Power iteration with two-sided bounds for a lattice exciton on an open chain of four sites

The bonds ⟨ij⟩ are 1–2, 2–3, 3–4. An electron hops with amplitude −t and a hole with −t′. They have energy U on the same site and V on bonded sites. Enclose the lowest eigenvalue E₀ for
  (a) t = 1; t′ = 3; U = −2; V = −1
  (b) t = 1 on 2–3 and 2 elsewhere; t′ = 2; U = −8; V = −2
  (c) t = 1; t′ = 4; U = −2; V = −1

Bounds are rounded outwards (lower ones down, upper ones up). Percentages come from the rounded numbers as printed.

(a) Let ψ depend on the particles' sites, in the order named. No off-diagonal element is positive, so by Perron–Frobenius some ground state is nonnegative and has every symmetry. Up to the site permutation (1 4)(2 3), the amplitudes (with their weights) are ψ₁ on [1,1] (2), ψ₂ on [1,2] (2), ψ₃ on [1,3] (2), ψ₄ on [1,4] (2), ψ₅ on [2,1] (2), ψ₆ on [2,2] (2), ψ₇ on [2,3] (2), ψ₈ on [2,4] (2). The weight w counts the configurations that share an amplitude. H is symmetric for the squared norm Σ wψ², and ⟨H⟩ = Σ wψ(Hψ)/Σ wψ². On the amplitudes, H acts as
  (Hψ)₁ = −2ψ₁ − 3ψ₂ − ψ₅
  (Hψ)₂ = −3ψ₁ − ψ₂ − 3ψ₃ − ψ₆
  (Hψ)₃ = −3ψ₂ − 3ψ₄ − ψ₇
  (Hψ)₄ = −3ψ₃ − ψ₈
  (Hψ)₅ = −ψ₁ − ψ₅ − 3ψ₆ − ψ₈
  (Hψ)₆ = −ψ₂ − 3ψ₅ − 2ψ₆ − 4ψ₇
  (Hψ)₇ = −ψ₃ − 4ψ₆ − ψ₇ − 3ψ₈
  (Hψ)₈ = −ψ₄ − ψ₅ − 3ψ₇

For any positive ψ, E₀ lies between the least and the greatest ratio Hψ/ψ (Collatz–Wielandt), taken entry by entry. A well-chosen constant minus H amplifies the ground state. Apply −1 − H repeatedly, removing common factors. Each row gives valid bounds, rounded outwards, with the first entry that sets each, and the best are kept:
ψ | Hψ | least ratio | greatest ratio
(1, 1, 1, 1, 1, 1, 1, 1) | (−6, −8, −7, −4, −6, −10, −9, −5) | −10.0000 (ψ₆) | −4.0000 (ψ₄)
(5, 7, 6, 3, 5, 9, 8, 4) | (−36, −49, −38, −22, −41, −72, −62, −32) | −8.2000 (ψ₅) | −6.3333 (ψ₃)
(31, 42, 32, 19, 36, 63, 54, 28) | (−224, −294, −237, −124, −284, −492, −422, −217) | −7.8889 (ψ₅) | −6.5263 (ψ₄)
(193, 252, 205, 105, 248, 429, 368, 189) | (−1390, −1875, −1439, −804, −1917, −3326, −2856, −1457) | −7.7609 (ψ₇) | −7.0195 (ψ₃)
The last ψ has ⟨H⟩ = −8697672/1140986 ≤ −7.6229.

Hence −7.7609 ≤ E₀ ≤ −7.6229, a gap of 2.5% of the trial energy's depth below the best unsymmetrized configuration (at −2). Numerically (uncertified) E₀ ≈ −7.6410, so the lower bound has 87% of the slack.

(b) Now
  (Hψ)₁ = −8ψ₁ − 2ψ₂ − 2ψ₅
  (Hψ)₂ = −2ψ₁ − 2ψ₂ − 2ψ₃ − 2ψ₆
  (Hψ)₃ = −2ψ₂ − 2ψ₄ − 2ψ₇
  (Hψ)₄ = −2ψ₃ − 2ψ₈
  (Hψ)₅ = −2ψ₁ − 2ψ₅ − 2ψ₆ − ψ₈
  (Hψ)₆ = −2ψ₂ − 2ψ₅ − 8ψ₆ − 3ψ₇
  (Hψ)₇ = −2ψ₃ − 3ψ₆ − 2ψ₇ − 2ψ₈
  (Hψ)₈ = −2ψ₄ − ψ₅ − 2ψ₇

Apply −1 − H repeatedly:
ψ | Hψ | least ratio | greatest ratio
(1, 1, 1, 1, 1, 1, 1, 1) | (−12, −8, −6, −4, −7, −15, −9, −5) | −15.0000 (ψ₆) | −4.0000 (ψ₄)
(11, 7, 5, 3, 6, 14, 8, 4) | (−114, −74, −36, −18, −66, −162, −76, −28) | −11.5715 (ψ₆) | −6.0000 (ψ₄)
(103, 67, 31, 15, 60, 148, 68, 24) | (−1078, −698, −300, −110, −646, −1642, −690, −226) | −11.0946 (ψ₆) | −7.3333 (ψ₄)
The last ψ has ⟨H⟩ = (−222068 − 93532 − 18600 − 3300 − 77520 − 486032 − 93840 − 10848)/(21218 + 8978 + 1922 + 450 + 7200 + 43808 + 9248 + 1152) ≤ −10.7020.

Hence −11.0946 ≤ E₀ ≤ −10.7020, a gap of 15% of the trial energy's depth below the best unsymmetrized configuration (at −8). Numerically E₀ ≈ −10.7430, so the lower bound has 90% of the slack.

(c) Now
  (Hψ)₁ = −2ψ₁ − 4ψ₂ − ψ₅
  (Hψ)₂ = −4ψ₁ − ψ₂ − 4ψ₃ − ψ₆
  (Hψ)₃ = −4ψ₂ − 4ψ₄ − ψ₇
  (Hψ)₄ = −4ψ₃ − ψ₈
  (Hψ)₅ = −ψ₁ − ψ₅ − 4ψ₆ − ψ₈
  (Hψ)₆ = −ψ₂ − 4ψ₅ − 2ψ₆ − 5ψ₇
  (Hψ)₇ = −ψ₃ − 5ψ₆ − ψ₇ − 4ψ₈
  (Hψ)₈ = −ψ₄ − ψ₅ − 4ψ₇

Apply −1 − H repeatedly:
ψ | Hψ | least ratio | greatest ratio
(1, 1, 1, 1, 1, 1, 1, 1) | (−7, −10, −9, −5, −7, −12, −11, −6) | −12.0000 (ψ₆) | −5.0000 (ψ₄)
(6, 9, 8, 4, 6, 11, 10, 5) | (−54, −76, −62, −37, −61, −105, −93, −50) | −10.1667 (ψ₅) | −7.7500 (ψ₃)
(48, 67, 54, 33, 55, 94, 83, 45) | (−419, −569, −483, −261, −524, −890, −787, −420) | −9.5273 (ψ₅) | −7.9090 (ψ₄)
(371, 502, 429, 228, 469, 796, 704, 375) | (−3219, −4498, −3624, −2091, −4399, −7490, −6613, −3513) | −9.4096 (ψ₆) | −8.4475 (ψ₃)
The last ψ has ⟨H⟩ = −38963574/4230976 ≤ −9.2091.

Hence −9.4096 ≤ E₀ ≤ −9.2091, a gap of 2.8% of the trial energy's depth below the best unsymmetrized configuration (at −2). Numerically E₀ ≈ −9.2436, so the lower bound has 83% of the slack.